Quantum Max Cut on a graph with 7 vertices and 14 edges

On 7 qubits, hᵢⱼ = (1 − SWAPᵢⱼ)/2 projects on a singlet. Bound the top eigenvalue λ of Σ hᵢⱼ over the 14 edges 1–2, 1–3, 1–7, 2–3, 2–6, 2–7, 3–4, 3–5, 4–5, 4–6, 4–7, 5–6, 5–7, 6–7.

Bounds are rounded outwards (lower ones down, upper ones up). Percentages come from the printed bounds, and the share of λ that the matching achieves is rounded down.

Any state's score bounds λ from below. A maximum cut, {1,2,4,5} | {3,6,7}, misses 1–2, 4–5, 6–7, and scores 11/2 as a product state. Singlets on the matching 1–7, 3–5, 4–6 leave 1/4 on the other edges, and score 3 + 11/4 = 5.75.

From above, a star of d edges has Σh ≤ (d+1)/2, so the positive parts of 2⟨h⟩ − 1 form a fractional matching. Its dual, yᵢ + yⱼ ≥ 1 with y = 1/2 on every vertex, gives λ ≤ (14 + 3.5)/2 = 8.75.

Squares of Hermitian operators are nonnegative, and expand by h² = h and {hᵢⱼ, hᵢₖ} = (hᵢⱼ + hᵢₖ − hⱼₖ)/2. Images are under (4 5).
  (7 − 3(h₁₃ + h₂₃ + h₃₄ + h₃₅))² = 49 − 19.5(h₁₃ + h₂₃ + h₃₄ + h₃₅) − 4.5(h₁₂ + h₁₄ + h₁₅ + h₂₄ + h₂₅ + h₄₅), weight 28
  (6 − 3(h₃₄ + h₄₇) − 4h₄₅ − 2h₄₆)² = 36 − 13.5(h₃₄ + h₄₇) − 16h₄₅ − 10h₄₆ − 6(h₃₅ + h₅₇) − 3(h₃₆ + h₆₇) − 4.5h₃₇ − 4h₅₆, weight 15, 2 images
  (5 − 3h₂₆ − 2(h₄₆ + h₅₆ + h₆₇))² = 25 − 12h₂₆ − 9(h₄₆ + h₅₆ + h₆₇) − 3(h₂₄ + h₂₅ + h₂₇) − 2(h₄₅ + h₄₇ + h₅₇), weight 66
  (7 − 4h₁₇ − 2h₂₇ − 3(h₄₇ + h₅₇) − h₆₇)² = 49 − 22h₁₇ − 13h₂₇ − 18(h₄₇ + h₅₇) − 7h₆₇ − 4h₁₂ − 6(h₁₄ + h₁₅) − 2h₁₆ − 3(h₂₄ + h₂₅) − h₂₆ − 4.5h₄₅ − 1.5(h₄₆ + h₅₆), weight 23
  (3 − 2(h₁₂ + h₁₃ + h₂₃))² = 9 − 6(h₁₂ + h₁₃ + h₂₃), weight 49
  (3 − 2(h₁₂ + h₁₇ + h₂₇))² = 9 − 6(h₁₂ + h₁₇ + h₂₇), weight 55
The weighted sum is ≥ 0, with constant 28×49 + 2×15×36 + 66×25 + 23×49 + 49×9 + 55×9 = 6165. Dropping non-edges, each coefficient of −h should reach 839:
  1–2: 28×4.5 + 23×4 + 49×6 + 55×6 = 842
  1–3: 28×19.5 + 49×6 = 840
  1–7: 23×22 + 55×6 = 836, short by 3
  2–3: 28×19.5 + 49×6 = 840
  2–6: 66×12 + 23×1 = 815, short by 24
  2–7: 66×3 + 23×13 + 55×6 = 827, short by 12
  3–4, 3–5: 28×19.5 + 15×13.5 + 15×6 = 838.5, short by 0.5 each
  4–5: 28×4.5 + 2×15×16 + 66×2 + 23×4.5 = 841.5
  4–6, 5–6: 15×10 + 15×4 + 66×9 + 23×1.5 = 838.5, short by 0.5 each
  4–7, 5–7: 15×13.5 + 15×6 + 66×2 + 23×18 = 838.5, short by 0.5 each
  6–7: 2×15×3 + 66×9 + 23×7 = 845
Since h ≤ 1, λ ≤ (6165 + 42)/839 < 7.3981.

Diagonalization certifies 7.01951 ≤ λ ≤ 7.01952. Measured from the lower end, the stars are 25% off and these squares 5.4%. At level k of a hierarchy, a semidefinite program finds the best sum of squares of degree-k polynomials in Paulis or swaps:
  Pauli level 1 (16 moments): λ ≤ 9.5001, 35% off
  swap level 1 (81 moments): λ ≤ 7.0491, 0.42% off
  Pauli level 2 (81 moments): λ ≤ 7.0225, 0.043% off
  swap level 2 (141 moments, 0.8 s): λ ≤ 7.01952, <0.001% off

Uncertified ⟨h⟩ at swap level 1 (in brackets, the top eigenstate), for one edge of each symmetry class: 0.20 (0.09) on 1–2, 0.55 (0.58) on 1–3, 0.65 (0.67) on 1–7, 0.58 (0.61) on 2–3, 0.73 (0.74) on 2–6, 0.48 (0.55) on 2–7, 0.62 (0.63) on 3–4, 0.11 (0.00) on 4–5, 0.61 (0.63) on 4–6, 0.61 (0.61) on 4–7, 0.08 (0.06) on 6–7. The relaxation puts 7.619 on the 21 pairs within {1…7}, where a total spin ≥ 1/2 allows (7 − 1)(7 + 3)/8 = 7.5. That constraint alone gives 7.02045, closing 97% of the gap.

Total spin 7/2 scores 0. For each lower total spin S, the top eigenvalue, and its bound from swap level 1 with ⟨hS²⟩ = S(S+1)⟨h⟩ imposed:
  S = 5/2, irrep [6,1], dimension 7 − 1 = 6: 3.362; bound 3.362
  S = 3/2, irrep [5,2], dimension 21 − 7 = 14: 5.708; bound 5.709
  S = 1/2, irrep [4,3], dimension 35 − 21 = 14: 7.020; bound 7.021
Only S = 1/2 has a bound reaching λ.

By the printed squares alone, the matching achieves 5.75/7.3981 ≥ 77.7% of λ.